Onsager's bound for Bk⁹⁺

In atomic units and in the continuum, 88 electrons around a fixed charge 97 have H = Σ (pᵢ²/2 − 97/rᵢ) + Σ 1/rᵢⱼ, with 3828 pairs. Bound the lowest energy E.

Final and intermediate bounds are rounded outwards (lower ones down, upper ones up), with their coefficients rounded in the safe direction. Gaps and percentages come from the printed numbers.

1. Bare shells. The repulsion is positive and can be dropped. The levels −9409/(2n²), with 2n² places each, fill as 2, 8, 18, 32, 28, so E ≥ −(9409/2)·(2 + 8/4 + 18/9 + 32/16 + 28/25) ≥ −42910.

2. Screened shells. Let v = δ/(e^(δr) − 1). Lowering the centrifugal 1/r² to v² + δv makes −97v solvable (Eckart), with levels −(97/n − nδ/2)²/2 for all ℓ < n. Once n²δ ≥ 194 a level counts as 0, which is higher. Their filled sum is at least
S = −(97 − δ/2)² − 4(97/2 − δ)² − 9(97/3 − 3δ/2)² − 16(97/4 − 2δ)² = −37636 + 2910δ − 177δ²/2, if δ ≥ 7.76, which unbinds n = 5 and leaves 28 of the 88 at zero energy.
A cloud with potential Q(1/r − v) turns p²/2 − 97/r into Q/97 of the screened operator plus 1 − Q/97 of the bare one, and each is filled separately.

3. Onsager's inequality. The kernel (1 − e^(−μr))/r < 1/r is positive definite, and completing its square about a potential u(r)/r with u(0) = 0 gives Σ 1/rᵢⱼ ≥ Σ u(rᵢ)/rᵢ − ½∫(u′² + u″²/μ²)dr − 44μ. For u = Q(1 − rv) the integral term is Q²(δ + δ³/(5μ²))(15 − π²)/36, and (15 − π²)/36 < 1/7. The best μ/δ is near (Q²/770)^(1/3). Here and below, the rows show the best Q from a scan of integers, and a few others.
Q = 44, μ = 1.4δ: E ≥ (44/97)S − (53/97)·42910 − (1936/7 + 1936/(35·1.4²) + 88·1.4/2)δ ≥ −40520 + 953.6δ − 40.15δ², at least −34860 for δ = 12.
Q = 66, μ = 1.8δ: E ≥ (66/97)S − (31/97)·42910 − (4356/7 + 4356/(35·1.8²) + 88·1.8/2)δ ≥ −39330 + 1240δ − 60.22δ², at least −32960 for δ = 10.
Q = 88, μ = 2.2δ: E ≥ (88/97)S − (9/97)·42910 − (7744/7 + 7744/(35·2.2²) + 88·2.2/2)δ ≥ −38130 + 1391δ − 80.29δ², at least −32110 for δ = 8.7.
Q = 97, μ = 2.3δ: E ≥ S − (9409/7 + 9409/(35·2.3²) + 88·2.3/2)δ ≥ −37640 + 1413δ − 88.5δ², at least −32000 for δ = 8.

4. A trial state. For this bound, take the filling 1s² 2p⁶ 2s² 3d¹⁰ 3s² 3p⁶ 4f¹⁴ 4s² 4p⁶ 4d¹⁰ 5g¹⁸ 5s² 5p⁶ 5d², which needn't be the atom's own. Average over determinants and drop exchange. By Newton's theorem each pair repels by at most ⟨1/r⟩ of its later member, so each subshell sees a point charge Z* and can be hydrogenic. Within a nodeless one there is a further factor 1 − C(4n, 2n)/16ⁿ, at most 5/8 for 1s, 0.73 for 2p, 0.78 for 3d, 0.81 for 4f and 0.83 for 5g. Some combination of hydrogenic 3d, 4d and 5d is orthogonal to the 3d and 4d already chosen, and serves as 5d with energy at most −Z*²/50; likewise for 2s, 3s, 3p, 4s, 4p, 4d, 5s and 5p.
1s²: Z* = 97 − 5/16 = 96.6875, energy −2·96.6875²/2 ≤ −9348
2p⁶: Z* = 97 − 2 − 2.5·0.73 = 93.175, energy −6·93.175²/8 ≤ −6511
2s²: Z* = 97 − 8 − 0.5 = 88.5, energy −2·88.5²/8 ≤ −1958
3d¹⁰: Z* = 97 − 10 − 4.5·0.78 = 83.49, energy −10·83.49²/18 ≤ −3872
3s²: Z* = 97 − 20 − 0.5 = 76.5, energy −2·76.5²/18 ≤ −650
3p⁶: Z* = 97 − 22 − 2.5 = 72.5, energy −6·72.5²/18 ≤ −1752
4f¹⁴: Z* = 97 − 28 − 6.5·0.81 = 63.735, energy −14·63.735²/32 ≤ −1777
4s²: Z* = 97 − 42 − 0.5 = 54.5, energy −2·54.5²/32 ≤ −185
4p⁶: Z* = 97 − 44 − 2.5 = 50.5, energy −6·50.5²/32 ≤ −478
4d¹⁰: Z* = 97 − 50 − 4.5 = 42.5, energy −10·42.5²/32 ≤ −564
5g¹⁸: Z* = 97 − 60 − 8.5·0.83 = 29.945, energy −18·29.945²/50 ≤ −322
5s²: Z* = 97 − 78 − 0.5 = 18.5, energy −2·18.5²/50 ≤ −13
5p⁶: Z* = 97 − 80 − 2.5 = 14.5, energy −6·14.5²/50 ≤ −25
5d²: Z* = 97 − 86 − 0.5 = 10.5, energy −2·10.5²/50 ≤ −4.4
The sum is −27459.4, and rounding up, E ≤ −27450.

Result: −32000 ≤ E ≤ −27450. Relative to the trial state's total binding, 27450, the gaps are 56.3% (no repulsion) and 16.6% (Onsager). Screening with Q = 97 closes 70.6% of the first gap.

Uncertified slack: at Q = 97 and δ = 8 the true one-particle levels are 1s² −4325, 2s² −820, 2p⁶ −815, 3s² −207, 3p⁶ −202, 3d¹⁰ −191, 4s² −34, 4p⁶ −30, 4d¹⁰ −22, 4f¹⁴ −7.6, with 28 left near zero. They sum to about −19290, against S ≈ −20020, so step 2 loses 730. A numerical mean field with exchange gives −29080, which is 1630 below the trial bound. That leaves 2190 of the gap 4550 to Onsager's step and that estimate's own error.

Second case. Onsager's bound for Rg²³⁺. 88 electrons around a fixed charge 111 have H = Σ (pᵢ²/2 − 111/rᵢ) + Σ 1/rᵢⱼ, with 3828 pairs.

1. Bare shells. The levels −12321/(2n²), with 2n² places each, fill as 2, 8, 18, 32, 28, so E ≥ −(12321/2)·(2 + 8/4 + 18/9 + 32/16 + 28/25) ≥ −56190.

2. Screened shells. Their filled sum is at least
S = −(111 − δ/2)² − 4(111/2 − δ)² − 9(37 − 3δ/2)² − 16(111/4 − 2δ)² − 14(22.2 − 5δ/2)² = −56183.76 + 4884δ − 176δ².

3. Onsager's inequality. The kernel (1 − e^(−μr))/r < 1/r is positive definite, and completing its square about a potential u(r)/r with u(0) = 0 gives Σ 1/rᵢⱼ ≥ Σ u(rᵢ)/rᵢ − ½∫(u′² + u″²/μ²)dr − 44μ. The best μ/δ is near (Q²/770)^(1/3).
Q = 44, μ = 1.4δ: E ≥ (44/111)S − (67/111)·56190 − (1936/7 + 1936/(35·1.4²) + 88·1.4/2)δ ≥ −56190 + 1569δ − 69.77δ², at least −47380 for δ = 11.
Q = 66, μ = 1.8δ: E ≥ (22/37)S − (15/37)·56190 − (4356/7 + 4356/(35·1.8²) + 88·1.8/2)δ ≥ −56190 + 2164δ − 104.7δ², at least −45020 for δ = 10.
Q = 88, μ = 2.2δ: E ≥ (88/111)S − (23/111)·56190 − (7744/7 + 7744/(35·2.2²) + 88·2.2/2)δ ≥ −56190 + 2623δ − 139.6δ², at least −43870 for δ = 9.4.
Q = 100, μ = 2.4δ: E ≥ (100/111)S − (11/111)·56190 − (10000/7 + 10000/(35·2.4²) + 88·2.4/2)δ ≥ −56190 + 2816δ − 158.6δ², at least −43700 for δ = 8.9.

4. A trial state.
1s²: Z* = 111 − 5/16 = 110.6875, energy −2·110.6875²/2 ≤ −12251
2p⁶: Z* = 111 − 2 − 2.5·0.73 = 107.175, energy −6·107.175²/8 ≤ −8614
2s²: Z* = 111 − 8 − 0.5 = 102.5, energy −2·102.5²/8 ≤ −2626
3d¹⁰: Z* = 111 − 10 − 4.5·0.78 = 97.49, energy −10·97.49²/18 ≤ −5280
3s²: Z* = 111 − 20 − 0.5 = 90.5, energy −2·90.5²/18 ≤ −910
3p⁶: Z* = 111 − 22 − 2.5 = 86.5, energy −6·86.5²/18 ≤ −2494
4f¹⁴: Z* = 111 − 28 − 6.5·0.81 = 77.735, energy −14·77.735²/32 ≤ −2643
4s²: Z* = 111 − 42 − 0.5 = 68.5, energy −2·68.5²/32 ≤ −293
4p⁶: Z* = 111 − 44 − 2.5 = 64.5, energy −6·64.5²/32 ≤ −780
4d¹⁰: Z* = 111 − 50 − 4.5 = 56.5, energy −10·56.5²/32 ≤ −997
5g¹⁸: Z* = 111 − 60 − 8.5·0.83 = 43.945, energy −18·43.945²/50 ≤ −695
5s²: Z* = 111 − 78 − 0.5 = 32.5, energy −2·32.5²/50 ≤ −42
5p⁶: Z* = 111 − 80 − 2.5 = 28.5, energy −6·28.5²/50 ≤ −97
5d²: Z* = 111 − 86 − 0.5 = 24.5, energy −2·24.5²/50 ≤ −24
The sum is −37746, and rounding up, E ≤ −37740.

Result: −43700 ≤ E ≤ −37740. Relative to the trial state's total binding, 37740, the gaps are 48.9% (no repulsion) and 15.8% (Onsager). Screening with Q = 100 closes 67.7% of the first gap.

Uncertified slack: at Q = 100 and δ = 8.9 the true one-particle levels are 1s² −5724, 2s² −1131, 2p⁶ −1125, 3s² −320, 3p⁶ −314, 3d¹⁰ −303, 4s² −81, 4p⁶ −77, 4d¹⁰ −67, 4f¹⁴ −51, 5s² −17, 5p⁶ −14, 5d¹⁰ −9.4, 6s² −6.5, 6p⁶ −5.7, 6d² −4.4. They sum to about −28290, against (100/111)S − (11/111)·56190 ≈ −29584, so step 2 loses 1294. A numerical mean field with exchange gives −39889, which is 2149 below the trial bound. That leaves 2517 of the gap 5960 to Onsager's step and that estimate's own error.

Rescaling step 1 shows that a state with kinetic energy T has a nuclear attraction of at most 2√(56190T). In the state of energy E, T = −E ≥ 37740 by the virial theorem, and the repulsion is the attraction less 2T. That falls with T here, so ⟨Σ 1/rᵢⱼ⟩ ≤ 2√(56190·37740) − 2·37740 ≤ 16700.